Gap of a frustration-free condensate with 4 modes

N bosons with annihilators a, b, c, d have the Hamiltonian H/N, where H = B₁†B₁ + B₂†B₂ + B₃†B₃ + B₄†B₄ + B₅†B₅ + B₆†B₆ and
B₁ = ab − 2ac
B₂ = 2ad − b²
B₃ = ad − 2c²
B₄ = b² − 2bc
B₅ = b² − 4c²
B₆ = bd − 2cd
Bound the least nonzero level Δ as N → ∞.

All bounds are rounded outwards (lower ones down, upper ones up). The percentage width comes from the printed bounds.

H is a sum of positive terms hᵢⱼ, one for each pair of particles. On monomials in the creation operators it acts by differentiation, and is an integer matrix. It conserves n(b) + n(c) + 2n(d). Two particles: H = [[1,−2], [−2,4]] on ab,ac; H = [[5,−4,0,−4], [−2,6,−2,−8], [0,−4,4,0], [−2,−8,0,40]] on ad,b²,bc,c²; H = [[1,−2], [−2,4]] on bd,cd; and H = 0 on any other pair. So a pair term has norm at most 41.924.

Upper bounds. A condensate φ on which every B vanishes has zero energy. Move one boson to an eigenvector of the weighted sum of ∇B∇Bᵀ/|φ|². That state is an eigenstate of H/N up to an error of order 1/√N, so each nonzero eigenvalue x is at least Δ. A search for condensates with low x gave these examples. By amplitudes a:b:c:d,
1:0:0:0 has [[0,0,0,0], [0,1,−2,0], [0,−2,4,0], [0,0,0,5]], x²(x − 5)² = 0, so Δ ≤ 5.
0:0:0:1 has [[5,0,0,0], [0,1,−2,0], [0,−2,4,0], [0,0,0,0]], x²(x − 5)² = 0, so Δ ≤ 5.
8:12:6:9 has [[405,−432,−216,360], [−432,1441,−1730,−384], [−216,−1730,4036,−192], [360,−384,−192,320]]/325, x²(325x − 1301)(25x − 377) = 0, so Δ ≤ 4.004.
2:2:1:1 has [[5,−8,−4,10], [−8,41,−50,−16], [−4,−50,116,−8], [10,−16,−8,20]]/10, x²(10x − 41)(10x − 141) = 0, so Δ ≤ 41/10.
1:2:1:2 has [[20,−16,−8,10], [−16,41,−50,−8], [−8,−50,116,−4], [10,−8,−4,5]]/10, x²(10x − 41)(10x − 141) = 0, so Δ ≤ 41/10.

Lower bounds. H² sums products of pair terms that coincide (≥ 0), share one particle (T) or are disjoint (R ≥ 0). If T + tR ≥ κH for n particles and some fixed t, averaging over the n-subsets of N particles gives T + tR(n − 3)/(N − 3) ≥ κH(N − 2)/(n − 2). For large N the left side is at most H², so Δ ≥ κ/(n − 2). For n = 3, κ is the least generalized eigenvalue away from the zero mode. On the classes of connected states on which H acts, leaving out repeated spectra:
a²b,a²c: H = [[2,−4], [−4,8]], T = [[10,−20], [−20,40]], κ = 5
a²d,ab²,abc,ac²: H = [[10,−4,0,−4], [−4,8,−4,−8], [0,−8,9,−4], [−4,−8,−2,48]], T = [[50,−28,16,−52], [−28,50,−22,−56], [32,−44,72,−176], [−52,−56,−88,680]], 64κ³ − 1649κ² + 11385κ − 22244 = 0, κ = 3.435
abd,acd,b³,b²c,bc²,c³: H = [[7,−4,−12,0,−4,0], [−4,13,0,−4,0,−12], [−2,0,18,−4,−8,0], [0,−2,−12,14,−4,−24], [−2,0,−24,−4,48,0], [0,−2,0,−8,0,120]], T = [[46,−60,−168,64,24,48], [−60,136,96,0,16,−1056], [−28,16,240,−56,−144,96], [32,0,−168,296,−144,−2112], [12,8,−432,−144,800,0], [8,−176,96,−704,0,9600]], κ = 1.100
So Δ ≥ 1.10.
For n = 4, t = 1, κ is the least generalized eigenvalue away from the zero mode. On the classes of connected states on which H acts, leaving out repeated spectra:
a³b,a³c: H = [[3,−6], [−6,12]], T + R = [[30,−60], [−60,120]], κ = 10
a³d,a²b²,a²bc,a²c²: H = [[15,−4,0,−4], [−6,10,−6,−8], [0,−12,14,−8], [−6,−8,−4,56]], T + R = [[150,−56,32,−104], [−84,124,−72,−96], [96,−144,226,−456], [−156,−96,−228,1504]], 57κ³ − 2833κ² + 39700κ − 164876 = 0, κ = 7.891
a²bd,a²cd,ab³,ab²c,abc²,ac³: H = [[13,−6,−12,0,−4,0], [−6,22,0,−4,0,−12], [−4,0,21,−6,−8,0], [0,−4,−18,20,−8,−24], [−4,0,−24,−8,57,−6], [0,−4,0,−8,−2,132]], T + R = [[172,−180,−276,112,−36,96], [−180,442,144,−60,64,−1308], [−92,48,426,−132,−200,192], [112,−60,−396,586,−396,−2472], [−36,64,−600,−396,1768,−1008], [32,−436,192,−824,−336,12600]], κ = 5.790
the 9 states connected to a²d²: κ = 4.636
So Δ ≥ 2.31.

Lower bounds on Δ as n grows. Knabe's version uses only the n-particle gap ε and the pair term's norm, and the other columns are κ/(n − 2):
n | largest matrix | gap ε of H ≥ | Knabe (ε − 41.924)/(n − 2) | t = 0 | t = 1 | t = 100 | seconds
3 | 6 | 8.902 | none | 1.10 | 1.10 | 1.10 | 0.05
4 | 9 | 13.01 | none | 1.71 | 2.31 | 3.58 | 0.06
5 | 12 | 17.17 | none | 2.09 | 2.87 | 3.76 | 0.07
7 | 20 | 25.39 | none | 2.51 | 3.36 | 3.87 | 0.1
10 | 36 | 37.51 | none | 2.77 | 3.62 | 3.927 | 0.2
15 | 72 | 57.57 | 1.20 | 2.93 | 3.78 | 3.956 | 0.4
25 | 182 | 97.61 | 2.42 | 3.05 | 3.88 | 3.976 | 2

So 3.976 ≤ Δ ≤ 4.004, a width of 0.70% of the upper bound. A worst state (uncertified) at n = 25, t = 100 has mean composition 22:45:11:22%, against 20:44:11:25% for the best condensate above.